Ground-state positivity for a compass model in a field on a triangle

Each site has a spin ½ with Pauli matrices X, Y, Z, and a string is a product of these. Without a trial state, bound ⟨O⟩ from below in every ground state, for
  (a) H = Z₁Z₂ + X₁X₃ + Y₂Y₃ − 2X₁ − 2X₂ − 2X₃ − Z₁ − Z₂ − Z₃
    O = X₂
  (b) H = −3X₁X₂ − 3Z₁Z₃ − 3Y₂Y₃ − 2Y₁ − 2Y₂ − 2Y₃
    O = Y₂Y₃

Lower bounds are rounded down. Percentages come from the rounded numbers as printed.

(a) No operator A can lower a ground state's energy E₀, so ⟨A†[H, A]⟩ = ⟨A†(H − E₀)A⟩ ≥ 0. Write Re for the Hermitian part. Squares have nonnegative means in any state. A commutator with H has mean 0 in any eigenstate. Take
  A₁ = 6Y₂ + 5iZ₂ − 3iX₂
    [H, A₁] = −12iZ₁X₂ + 6Z₁Y₂ − 10X₂Y₃ − 6Z₂Y₃ − 24iZ₂ − 26Y₂ + 12iX₂
    Re(A₁†[H, A₁]) = −312 − 90Z₁Z₂ + 72Z₁ − 68Y₂Y₃ + 274X₂ − 30Z₁X₂ + 150Z₂
  A₂ = 7 + 10X₂ + 10Z₁Z₂ + 8Y₂Y₃ − 7Z₂ − 11iZ₁Y₂ + 8iZ₂Y₃ + 7iY₂
    A₂†A₂ = 596 − 306X₂ + 360Z₁Z₂ + 272Y₂Y₃ − 238Z₂ − 294Z₁ + 294Z₁X₂
  i[H, Y₂]/2 = Z₁X₂ + 2Z₂ − X₂, whose mean is 0
Let W = 4Re(A₁†[H, A₁]) + A₂†A₂ − 174(i[H, Y₂]/2), and compare it with O term by term:
operator | coefficient in W | in 964·O
X₂ | 4·274 − 306 − 174·(−1) = 964 | 964
Z₁Z₂ | 4·(−90) + 360 = 0 | 0
Z₁ | 4·72 − 294 = −6 | 0
Y₂Y₃ | 4·(−68) + 272 = 0 | 0
Z₁X₂ | 4·(−30) + 294 − 174 = 0 | 0
Z₂ | 4·150 − 238 − 174·2 = 14 | 0
1 | 4·(−312) + 596 = −652 | 0
So 964·O = W + 652 + 6Z₁ − 14Z₂. As ⟨W⟩ ≥ 0 and no string's mean exceeds 1 in size, ⟨O⟩ ≥ (652 − 6 − 14)/964 = 158/241 ≥ 0.6556.

Numerically (uncertified) the mean is 0.912, of which the bound proves 72%.

(b) Take
  A₁ = 3Z₂ + 3iX₂Y₃ + 5iX₂ + 4Z₂Y₃
    [H, A₁] = 18iX₁Y₂ + 24iX₁Y₂Y₃ − 18Z₁X₂X₃ + 24iZ₁Z₂X₃ − 34iX₂Y₃ − 38Z₂ − 42Z₂Y₃ − 36iX₂
    Re(A₁†[H, A₁]) = −564 + 150X₁X₂ + 144X₁X₂Y₃ + 150Z₁Z₃ − 144Z₁Y₂Z₃ + 570Y₂Y₃ − 556Y₃ + 560Y₂
  A₂ = 5Z₃ + 4iY₂X₃ + 3Y₂Z₃ + 3iX₃
    [H, A₂] = 24X₁Z₂X₃ − 18iX₁Z₂Z₃ + 24Z₁Y₂Y₃ + 18Z₁Y₃ − 42iY₂X₃ − 36Z₃ − 38iX₃ − 34Y₂Z₃
    Re(A₂†[H, A₂]) = −564 + 150X₁X₂ − 144X₁X₂Y₃ + 150Z₁Z₃ + 144Z₁Y₂Z₃ + 570Y₂Y₃ + 560Y₃ − 556Y₂
  A₃ = 10 − 7Y₂Y₃ − 5X₁X₂ − 5Z₁Z₃
    A₃² = 199 − 140Y₂Y₃ − 100X₁X₂ − 100Z₁Z₃
Let W = Re(A₁†[H, A₁]) + Re(A₂†[H, A₂]) + 3A₃²:
operator | in W | in 720·O
Y₂Y₃ | 570 + 570 + 3·(−140) = 720 | 720
X₁X₂ | 150 + 150 + 3·(−100) = 0 | 0
X₁X₂Y₃ | 144 − 144 = 0 | 0
Z₁Z₃ | 150 + 150 + 3·(−100) = 0 | 0
Z₁Y₂Z₃ | −144 + 144 = 0 | 0
Y₃ | −556 + 560 = 4 | 0
Y₂ | 560 − 556 = 4 | 0
1 | −564 − 564 + 3·199 = −531 | 0
So 720·O = W + 531 − 4Y₃ − 4Y₂. Thus ⟨O⟩ ≥ (531 − 4 − 4)/720 = 523/720 ≥ 0.7263.

Numerically the mean is 0.855, of which the bound proves 85%.